Free energy of the Ising ferromagnet in a field on the stacked Lieb lattice with two types of bond

The infinite stacked Lieb lattice has sites A, B and C in each cell (x,y,z). With a bare letter meaning cell 0, the bonds of type 1 are the translates of A–A(0,0,1), A–B, A–B(−1,0,0), A–C and A–C(0,−1,0); those of type 2 are the translates of B–B(0,0,1) and C–C(0,0,1). Each site has a spin + or −, and δᵢⱼ is 1 for equal spins and 0 otherwise, while uᵢ is 1 for + and 0 for −. The Boltzmann weight has a factor (11/10)^δᵢⱼ for each bond of type 1, (5/2)^δᵢⱼ for each bond of type 2 and (3/2)^uᵢ for each site. Up to a shift of the energy's zero, that is H = −ΣJσᵢσⱼ − hΣσᵢ with βJ₁ = 0.048, βJ₂ = 0.458 and βh = 0.203. Z sums these weights on a box of N sites with free boundaries. Bound p = lim (ln Z)/N, which is −βf per site.

Bounds are rounded outwards (lower ones down, upper ones up). Gaps and percentages come from the printed numbers.

Give the states +, − independent probabilities (2/3, 1/3) on A; (6/7, 1/7) on B and C. By Gibbs–Bogoliubov, p is at least any state's entropy plus its mean log weight, here 0.4856 + (191/189) ln(11/10) + (74/147) ln(5/2) + (50/63) ln(3/2), so p ≥ 1.3649.

Order the sites by z, then y, then x, then letter, and write the weight as a product of one factor W per site, which depends on that site and on a few earlier ones, its shield. Summing over the last site turns its W into a number R(shield), and so on backwards, so each site multiplies Z by between min R and max R. Moving a positive factor from some sites in one W to their translates in another leaves p unchanged, and can make R more even. Each site is numbered 0, and its shield 1, 2, … is the first k of its list, but always includes those before the semicolon, with which it interacts.
A: B(−1,0,0), C(0,−1,0), A(0,0,−1); B(0,0,−1), C(0,0,−1), C(1,−1,0), A(0,1,−1), A(1,0,−1), B(0,1,−1), C(1,0,−1), B(−1,1,−1), C(0,1,−1)
B: A, B(0,0,−1); C(1,−1,0), A(1,0,−1), C(1,0,−1), B(1,0,−1), C(0,−1,0), B(−1,0,0), C(0,0,−1), C(2,−1,0), A(1,1,−1), A(2,0,−1)
C: A, C(0,0,−1); A(0,1,−1), B(0,1,−1), C(0,1,−1), B(−1,1,−1), B, B(−1,0,0), C(0,−1,0), C(−1,0,0), A(1,1,−1), A(0,2,−1)

With nothing moved, only the sites that interact with site 0 matter.
A: W = (11/10)^(δ₀₁ + δ₀₂ + δ₀₃) · (3/2)^u₀, so R(+++) = 1.997 + 1 = 2.997, R(++−) = R(+−+) = R(−++) = 1.815 + 1.100 = 2.915, R(+−−) = R(−+−) = R(−−+) = 1.650 + 1.210 = 2.860, R(−−−) = 1.500 + 1.331 = 2.831.
B: W = (11/10)^δ₀₁ · (5/2)^δ₀₂ · (3/2)^u₀, so R(++) = 33/8 + 1 = 41/8, R(+−) = 33/20 + 5/2 = 83/20, R(−+) = 15/4 + 11/10 = 97/20, R(−−) = 3/2 + 11/4 = 17/4.
C: W = (11/10)^δ₀₁ · (5/2)^δ₀₂ · (3/2)^u₀, so R(++) = 33/8 + 1 = 41/8, R(+−) = 33/20 + 5/2 = 83/20, R(−+) = 15/4 + 11/10 = 97/20, R(−−) = 3/2 + 11/4 = 17/4.
Hence, rounding outwards, 2.831 × 83/20 × 83/20 ≤ e^(3p) ≤ 2.997 × 41/8 × 41/8, and 1.295 ≤ p ≤ 1.456.

At k = 2, move factors from 3 of A to 0 of A; 1 of A to 0 of B; 2 of A to 0 of C; 1 of B to 0 of A; 2 of B to 0 of B; 1 of C to 0 of A and 2 of C to 0 of C.
A: W = (11/10)^(δ₀₁ + δ₀₂ + δ₀₃) · (3/2)^u₀ · (42/41)^(u₀ − u₁ − u₂ − u₃) · (34/33)^(2u₀), so R(+++) = 2.020 + 0.930 = 2.950, R(++−) = R(+−+) = R(−++) = 1.881 + 1.048 = 2.929, R(+−−) = R(−+−) = R(−−+) = 1.752 + 1.181 = 2.933, R(−−−) = 1.631 + 1.331 = 2.962.
B: W = (11/10)^δ₀₁ · (5/2)^δ₀₂ · (3/2)^u₀ · (42/41)^u₀ · (33/34)^u₁ · (19/14)^(u₀ − u₂), so R(++) = 4.101 + 0.715 = 4.816, R(+−) = 2.2264 + 2.4265 ≈ 4.653, R(−+) = 3.841 + 0.811 = 4.652, R(−−) = 2.085 + 2.750 = 4.835.
C: W = (11/10)^δ₀₁ · (5/2)^δ₀₂ · (3/2)^u₀ · (42/41)^u₀ · (33/34)^u₁ · (19/14)^(u₀ − u₂), so R(++) = 4.101 + 0.715 = 4.816, R(+−) = 2.2264 + 2.4265 ≈ 4.653, R(−+) = 3.841 + 0.811 = 4.652, R(−−) = 2.085 + 2.750 = 4.835.
Hence, rounding outwards, 2.929 × 4.651 × 4.651 ≤ e^(3p) ≤ 2.963 × 4.836 × 4.836, and 1.382 ≤ p ≤ 1.413.

Next, arbitrary moved factors are optimized for each side separately, the lower one by a local search. The upper bound is then the Markov entropy decomposition, which replaces the entropy per site by that of a site given its shield. Gaps are relative to Δ = p − 1.2807, the gain over uniformly random states, which is 0.117 at the midpoint of the best bounds.
k | shield states | p ≥ | p ≤ | gap/Δ | time
2 | 16 | 1.393 | 1.408 | 13% | 0.1 s
3 | 24 | 1.393 | 1.407 | 12% | 0.1 s
4 | 48 | 1.3956 | 1.4025 | 5.9% | 0.2 s
5 | 96 | 1.39753 | 1.39838 | 0.73% | 0.2 s
6 | 192 | 1.39765 | 1.39809 | 0.38% | 0.2 s
8 | 768 | 1.39775 | 1.39792 | 0.15% | 0.5 s
10 | 3,072 | 1.397791 | 1.397826 | 0.030% | 3 s
12 | 12,288 | 1.397798 | 1.397817 | 0.016% | 15 s

Adding C(0,0,−1) for A, C(1,0,−1) for B and C(0,1,−1) for C at k = 5 divides the gap by 8.1, while adding C(1,−1,0) for B and A(0,1,−1) for C at k = 3 removes 6.7% of it. The Bethe approximation, 1.397770, lies 0.024% of Δ below the best lower bound. At k = 6, the upper bound is 1.456 with nothing moved, 1.40773 with one-site factors, 1.39812 with pairs and 1.39809 with triples, as with all factors.

The local distribution that attains the k = 12 upper bound has, uncertified, ⟨δᵢⱼ⟩ = 0.591 on type 1, ⟨δᵢⱼ⟩ = 0.768 on type 2 and ⟨uᵢ⟩ = 0.720, against 0.606, 0.755 and 0.794 in the product state. With the weight (3/2)^(uᵢ) changed to w^(uᵢ), the bounds on p are these.
w | product state ≥ | k = 6 ≥ | k = 6 ≤
8/7 | 1.160 | 1.21957 | 1.22032
5/4 | 1.224 | 1.27400 | 1.27466
4/3 | 1.273 | 1.31591 | 1.31650
3/2 | 1.364 | 1.39765 | 1.39809
5/3 | 1.450 | 1.47576 | 1.47607
2 | 1.603 | 1.61976 | 1.61993
3 | 1.960 | 1.967529 | 1.967562